Consistent marginals for the spin-½ Heisenberg triangular tube

Each cell n ∈ ℤ has spins aₙ, bₙ and cₙ of length ½ (ħ = 1), and

H = Σₙ [aₙ·aₙ₊₁ + bₙ·bₙ₊₁ + cₙ·cₙ₊₁ − aₙ·bₙ − bₙ·cₙ − aₙ·cₙ].

Bound the ground-state energy per cell, e, by requiring a cluster's density matrix to look translation invariant.

Gaps and percentages come from the printed, rounded numbers, unless stated otherwise.

On the consecutive sites a₁, b₁, c₁, a₂, b₂, c₂, a₃, b₃ (written a₁…b₃), sharing each term equally among its copies gives

K = (1/2) (a₁·a₂ + a₂·a₃ + b₁·b₂ + b₂·b₃) + c₁·c₂ − (1/3) (a₁·b₁ + a₂·b₂ + a₃·b₃) − (1/2) (b₁·c₁ + b₂·c₂ + a₁·c₁ + a₂·c₂),

whose translates add up to H. The lowest sectors of K begin at −1.736 for total spin 0 (14 multiplets), −2.1101 for 1 (28) and −1.543 for 2 (20). So e ≥ −2.1101 (bounds are verified and rounded outwards). Averaged over translations, the true state has the same reduced density matrix (marginal) on a₁…b₂ and a₂…b₃, and minimizing ⟨K⟩ under that condition raises the bound to −2.0809. To see what matters, each row below requires one more operator to have the same mean on all its copies in the cluster. Each was picked for its gain and simplicity, from up to 13 tried at that step.

operator | copies' means in the previous optimal density matrix | e ≥ | part of the full gain so far | lost if only this row is dropped (from unrounded values)
aₙ·bₙ | 0.215, 0.181, 0.211 | −2.0861 | 82% | 76%
cₙ·aₙ₊₁ | −0.202, −0.172 | −2.0849 | 86% | 6%
cₙ·bₙ₊₁ | −0.202, −0.170 | −2.0835 | 91% | 6%
bₙ·cₙ | 0.180, 0.170 | −2.0823 | 95% | 4%
aₙ·cₙ | 0.181, 0.171 | −2.0810 | 99.7% | 4%

The multipliers of these conditions add terms that cancel between translates. Rounded, they give the certificate

K′ = 0.5 a₁·a₂ + 0.5 a₂·a₃ + 0.5 b₁·b₂ + 0.5 b₂·b₃ + c₁·c₂ + 0.2 a₁·b₁ − 1.35 a₂·b₂ + 0.15 a₃·b₃ − 0.25 b₁·c₁ − 0.75 b₂·c₂ − 0.25 a₁·c₁ − 0.75 a₂·c₂ − 0.1 c₁·a₂ + 0.1 c₂·a₃ − 0.1 c₁·b₂ + 0.1 c₂·b₃.

The lowest sectors of K′ begin at −2.070 for total spin 0, −2.0812 for 1 and −1.528 for 2. So e ≥ −2.0812. The last row's −2.0810 uses the multipliers before rounding, and the full −2.0809 uses all the conditions, in separate certificates.

Matrix-product states of bond dimension χ give e ≤ −1.581 (χ = 2), −1.758 (χ = 4), −1.815 (χ = 8), −1.826 (χ = 16) and −1.831 (χ = 32). The best product state found has −1.500, so the correlation energy is about 0.331. The table's three lower bounds impose no condition, equal means for the terms of H, and equal marginals. The gap from the third to −1.831 is given relative to the correlation energy.

best cluster tried of each length | states | no condition | terms of H | marginals | gap | time
a₁…a₃ | 128 | −2.280 | −2.275 | −2.27101 | 133% | 0.08 s
a₁…b₃ | 256 | −2.1101 | −2.084 | −2.0809 | 75% | 0.1 s
a₁…c₃ | 512 | −1.975 | −1.917 | −1.917 | 26% | 0.2 s
a₁…a₄ | 1024 | −1.980 | −1.917 | −1.913 | 25% | 0.5 s
a₁…b₄ | 2048 | −1.986 | −1.916 | −1.912 | 24% | 1 s
a₁…c₄ | 4096 | −1.995 | −1.912 | −1.912 | 24% | 7 s

Hence −1.912 ≤ e ≤ −1.831. The lower bound comes from the marginals on a₁…b₄, by a separate certificate that is not printed. On a₁…c₄, operators outside H add nothing to the digits of −1.912.

uncertified mean | optimum on 8 spins | on 12 | trial state
aₙ·aₙ₊₁ | −0.446 | −0.426 | −0.390
bₙ·bₙ₊₁ | −0.446 | −0.426 | −0.390
cₙ·cₙ₊₁ | −0.635 | −0.426 | −0.390
aₙ·bₙ | 0.204 | 0.211 | 0.220
bₙ·cₙ | 0.174 | 0.211 | 0.220
aₙ·cₙ | 0.174 | 0.211 | 0.220
cₙ·aₙ₊₁ | −0.203 | −0.247 | −0.246
cₙ·bₙ₊₁ | −0.203 | −0.247 | −0.246

The optimum has entropy 1.69 bits on a₁…b₃ but 2.84 on a₁…b₂, a drop that no translation-invariant state can have. On a₁…c₄ the drop is 2.4 bits.

With coefficient g on O = aₙ·bₙ + bₙ·cₙ + aₙ·cₙ, equal marginals within a₁…a₄ and freshly optimized trial states with χ ≤ 16 give:

g | e ≥ | e ≤ | product state | gap | ⟨O⟩ at the optimum | in the trial state
−0.25 | −1.535 | −1.387 | −0.938 | 33% | 0.273 | 0.447
−0.5 | −1.630 | −1.515 | −1.125 | 29% | 0.468 | 0.564
−1 | −1.913 | −1.826 | −1.500 | 27% | 0.632 | 0.663
−1.5 | −2.245 | −2.168 | −1.875 | 26% | 0.687 | 0.700
−2 | −2.596 | −2.523 | −2.250 | 27% | 0.711 | 0.718